Proving Temple's hypothesis for ¹A′ and ³A′ in LiHeH⁴⁺ (isosceles triangle with apex angle 90°, R = 0.8 bohr)

Two electrons move in the continuum around fixed nuclei: He and H are each a distance R from Li, at an angle of 90°, where R = 0.8. In atomic units Ĥ = h₁ + h₂ + 1/r₁₂, with h = −∇²/2 − 2/r_He − 3/r_Li − 1/r_H. Energies omit the nuclear repulsion, 3/0.8 + 6/0.8 + 2/1.131 ≈ 13.018. The point group is Cs, with He at (0.55, 0, 0), Li at (−0.23, −0.19, 0) and H at (−0.42, 0.58, 0). In each of the sectors ¹A′ (totally symmetric) and ³A′, the levels are E₀ ≤ E₁ ≤ …, with each multiplet counted once. How much repulsion must a bound on E₁ keep for Temple's inequality to bound E₀?

Bounds are rounded outwards (lower ones and ρ down, upper ones up). Gaps and widths come from the printed numbers, and the gaps are rounded up.

For a normalized ψ of K symmetrized correlated Gaussians, λ = ⟨Ĥ⟩ is an upper bound and r = (Ĥ − λ)ψ is the residual. If λ < ρ ≤ E₁, then (Ĥ − E₀)(Ĥ − ρ) ≥ 0, which gives Temple's E₀ ≥ λ − ‖r‖²/(ρ − λ). Even with half its kinetic energy, h is certified to stay above −13.2. So with T the electrons' kinetic energy and any s > 0, Ĥ + c ≥ (T + s)/2 for c = 26.4 + s/2. Dividing the product by Ĥ + c discounts the residual's short wavelengths, and gives the weighted bound E₀ ≥ λ − μ(ρ + c)/(ρ − λ) for a certified μ ≥ 2⟨r|(T + s)⁻¹|r⟩. Both norms are rounded up far enough to cover the rounding of λ.

The states of h below −1.4 are counted by the eigenvalues above 1 of its Birman–Schwinger kernel. Expanding that in 1518 Sturmians, with a bound on the rest, shows that eigenvalue number 15 is at most 0.922, so there are only 14: 10×a′ + 4×a″. Gaussian orbitals |i⟩ approximate those, and 7×a′ + 3×a″ more, marked °, allow for correlation. Bounds on their residuals prove h ≥ Σ eᵢ|i⟩⟨i| − 1.4(1 − P), where P projects on all 24. These are the main ones used below, with their radius about the centre of charge, their mean inverse distance from each kind of centre (which shows where they sit) and their e:

orbital | √⟨r²⟩ | ⟨1/r_He⟩ | ⟨1/r_Li⟩ | ⟨1/r_H⟩ | e
1a′ | 0.577 | 1.54 | 2.90 | 1.27 | −8.439
2a′ | 0.897 | 2.11 | 1.49 | 0.94 | −4.947
3a′ | 1.08 | 0.95 | 1.20 | 1.59 | −4.017
4a′ | 1.6 | 0.74 | 0.99 | 0.70 | −2.998
7a′ | 2.1 | 0.71 | 0.64 | 0.54 | −2.002
9a′ | 2.5 | 0.50 | 0.57 | 0.64 | −1.823
13a′° | 1.7 | 2.04 | 1.22 | 1.03 | −0.676
14a′° | 1.7 | 1.14 | 1.06 | 1.28 | −0.547
15a′° | 1.5 | 1.14 | 1.50 | 1.06 | −0.480
17a′° | 0.86 | 2.23 | 2.32 | 1.04 | 2.025

Without repulsion a configuration has its bare energy, the sum of its e. A state with an electron outside P is only known to lie above −8.439 − 1.4 = −9.839, a ceiling on every bound from these orbitals. Bazley's projection restores part of the repulsion: by Cauchy–Schwarz, 1/r₁₂ is at least the operator that is (Q r₁₂ Q)⁻¹ on a set Q of configurations and 0 elsewhere, so that replacement lowers every level. A bound is set either by an eigenvalue of the matrix inside Q or by something left outside. Q starts from the lowest two configurations. Each later step adds the lowest one outside if that holds the bound down, and otherwise the one that gains most at that step. The first few give a certificate: with their bare energies D on a diagonal and a rounded matrix M ≥ Q r₁₂ Q, completing squares in D + M⁻¹ − x leaves as many negative ones as there are eigenvalues below x. That is done with the exact M⁻¹ and shown rounded, without terms under 0.0005, and rounding M and x can leave it a little below the table's row for the same configurations. The conclusions use each table's last row, and not these short certificates. Each table also shows how far below λ the two bounds on E₀ fall with that ρ, rounded up.

¹A′ has 17·18/2 (a′⊗a′) + 7·8/2 (a″⊗a″) = 181 configurations. With K = 256 (31 s), λ = −15.1275002, ‖r‖² = 0.389, s = 5, c = 28.9 and μ = 8.76×10⁻⁶.

added to Q | its bare energy | ρ set by | ρ | ρ − λ | Temple gap | weighted gap
nothing |  | 1a′ 2a′ | −13.386 | 1.7415002 | 0.224 | 0.0000781
(1a′)² | −8.439 − 8.439 = −16.878 | 1a′ 2a′ | −13.386 | 1.7415002 | 0.224 | 0.0000781
1a′ 2a′ | −8.439 − 4.947 = −13.386 | 1a′ 3a′ | −12.456 | 2.6715002 | 0.146 | 0.0000540
1a′ 3a′ | −8.439 − 4.017 = −12.456 | Q's matrix | −12.223 | 2.9045002 | 0.134 | 0.0000503
1a′ 7a′ | −8.439 − 2.002 = −10.441 | Q's matrix | −12.202 | 2.9255002 | 0.133 | 0.0000500
1a′ 13a′° | −8.439 − 0.676 = −9.115 | Q's matrix | −12.175 | 2.9525002 | 0.132 | 0.0000497
1a′ 17a′° | −8.439 + 2.025 = −6.414 | Q's matrix | −12.154 | 2.9735002 | 0.131 | 0.0000494
all 181 |  | Q's matrix | −12.029 | 3.0985002 | 0.126 | 0.0000477

Dropping the repulsion already gives ρ > λ. For the first three, with x = −12.225:

rows of M | rows of M⁻¹, to four decimals | diagonal of D + M⁻¹ − x
0.715  −0.098  −0.074 | 1.4310  0.1600  0.1006 | −3.2220
−0.098  0.880  −0.006 | 0.1600  1.1543  0.0177 | −0.0067
−0.074  −0.006  1.062 | 0.1006  0.0177  0.9487 | 0.7177

The quadratic form is about −3.222(v₁ − 0.050v₂ − 0.031v₃)² + 0.721(v₃ + 0.031v₂)² + 0.0005v₂². Outside Q nothing is below 1a′ 4a′ at −11.437, so E₁ ≥ −12.225, against the table's −12.223.

³A′ has 17·16/2 (a′⊗a′) + 7·6/2 (a″⊗a″) = 157 configurations. With K = 256 (29 s), λ = −12.382530, ‖r‖² = 0.428, s = 5, c = 28.9 and μ = 2.34×10⁻⁵.

added to Q | its bare energy | ρ set by | ρ | ρ − λ | Temple gap | weighted gap
nothing |  | 1a′ 3a′ | −12.456 | −0.073470 | no bound | no bound
1a′ 2a′ | −8.439 − 4.947 = −13.386 | 1a′ 3a′ | −12.456 | −0.073470 | no bound | no bound
1a′ 3a′ | −8.439 − 4.017 = −12.456 | Q's matrix | −11.635 | 0.747530 | 0.573 | 0.000541
1a′ 9a′ | −8.439 − 1.823 = −10.262 | Q's matrix | −11.620 | 0.762530 | 0.562 | 0.000531
1a′ 15a′° | −8.439 − 0.480 = −8.919 | Q's matrix | −11.609 | 0.773530 | 0.554 | 0.000524
3a′ 4a′ | −4.017 − 2.998 = −7.015 | Q's matrix | −11.598 | 0.784530 | 0.546 | 0.000517
1a′ 14a′° | −8.439 − 0.547 = −8.986 | Q's matrix | −11.591 | 0.791530 | 0.541 | 0.000512
all 157 |  | Q's matrix | −11.546 | 0.836530 | 0.512 | 0.000486

In this order it takes two configurations to lift ρ above λ. For the first three, with x = −11.621:

rows of M | rows of M⁻¹, to four decimals | diagonal of D + M⁻¹ − x
1.124  −0.004  0.007 | 0.8897  0.0024  −0.0023 | −0.8753
−0.004  1.217  −0.259 | 0.0024  0.8411  0.0913 | 0.0061
0.007  −0.259  2.385 | −0.0023  0.0913  0.4292 | 1.7882

The quadratic form is about 1.788(v₃ − 0.001v₁ + 0.051v₂)² − 0.875(v₁ − 0.003v₂)² + 0.0015v₂². Outside Q nothing is below 1a′ 4a′ at −11.437, so E₁ ≥ −11.621, against the table's −11.620.

Below, E₀ is enclosed by λ and the smallest gap. Separate Ritz calculations bound E₁ from above. The width of E₀'s enclosure is given relative to the ionization energy (the ion's ground energy, from a separate trial function, less this level's upper bound: −8.438 + 15.127 = 6.689 for ¹A′, −8.438 + 12.382 = 3.944 for ³A′).

sector | leading configurations of E₀ → E₁ (uncertified) | E₀ | width | E₁ | E₁ − E₀
¹A′ | (1a′)² (98%) → 1a′ 2a′ (95%) | [−15.1275479, −15.1275002] | 0.00071% | [−12.029, −11.940] | [3.098, 3.188]
³A′ | 1a′ 2a′ (99%) → 1a′ 3a′ (98%) | [−12.383016, −12.382530] | 0.012% | [−11.546, −11.526] | [0.836, 0.858]

The second Ritz value of ψ's Gaussians, −11.931 in ¹A′ and −11.478 in ³A′, is above E₁ and would be a false ρ. The lowest triplet is ³A′, as the same methods give ³A″ ≥ −11.097.